Both bounds from the moments of r₁₂: masses 3/2 and 1 with the repulsion 1/(4r)

In the 3D continuum, two particles around a fixed centre have, in scaled units,
H = p₁²/3 + p₂²/2 − 1/r₁ − 1/r₂ + V, with V = 1/(4r₁₂).
Bound the lowest energy E.

Final and intermediate bounds are rounded outwards (lower ones down, upper ones up), with their terms rounded in the safe direction and Δ down. Gaps come from the printed bounds.

1. The bare state. Without V the ground state is φ = exp(−3r₁/2 − r₂), at −5/4, and the next level is 3/8 higher. That alone gives E ≥ −1.25. Convolving the two clouds gives u = r₁₂ the density −(20.736u − 12.96u²)e^(−2u) + (20.736u + 8.64u²)e^(−3u), so
⟨1/u⟩ = 0.744, ⟨u⟩ = 1.852, ⟨u²⟩ = 13/3, ⟨u³⟩ = 27491/2250, ⟨u⁴⟩ = 725/18, ⟨u⁵⟩ = 410329/2700.

2. Lower bounds. For any f(u), write ⟨f⟩φ as fφ plus a part orthogonal to φ. A state's overlap with the first is limited by its ⟨V⟩, and with the second by its excitation energy, through Cauchy–Schwarz. So E ≥ −5/4 + Δ whenever 0 < Δ < 3/8 and ⟨f⟩²/Δ ≥ ⟨f²/V⟩ + Var f/(3/8 − Δ).
f = 1 is Bazley's choice: ⟨1/V⟩ ≤ 7.408 allows Δ = 0.1349, so E ≥ −1.1151.
f = 1 − 0.17u: f² = 1 − 0.34u + 0.0289u², ⟨f⟩ ≥ 0.68516, ⟨f²/V⟩ ≤ 2.9271 and Var f ≤ 0.02611. As 0.68516²/0.1541 ≥ 2.9271 + 0.02611/(3/8 − 0.1541), E ≥ −1.0959.
f = 1 − 0.3u + 0.03u²: f² = 1 − 0.6u + 0.15u² − 0.018u³ + 0.0009u⁴, ⟨f⟩ ≥ 0.5744, ⟨f²/V⟩ ≤ 1.9861 and Var f ≤ 0.02519. As 0.5744²/0.1569 ≥ 1.9861 + 0.02519/(3/8 − 0.1569), E ≥ −1.0931.

3. Upper bounds. The trial state g(u)φ lies ⟨(5/6)g′² + Vg²⟩/⟨g²⟩ above −5/4.
g = 1: E ≤ −5/4 + 0.186 = −1.064.
g = 1 + 0.14u: g² = 1 + 0.28u + 0.0196u² and g′² = 0.0196, so E ≤ −5/4 + (0.01634 + 0.26508)/1.6034 ≤ −1.0744.
A quadratic term would gain less than 0.0003 (uncertified).

Result: −1.0931 ≤ E ≤ −1.0744. Relative to the trial energy's rise above step 1, 0.1756, the gaps are 23.2% (constant f), 12.2% (linear f) and 10.6% (quadratic f). A large basis gives −1.0766 (uncertified), 0.0165 above the lower bound and 0.0022 below the upper.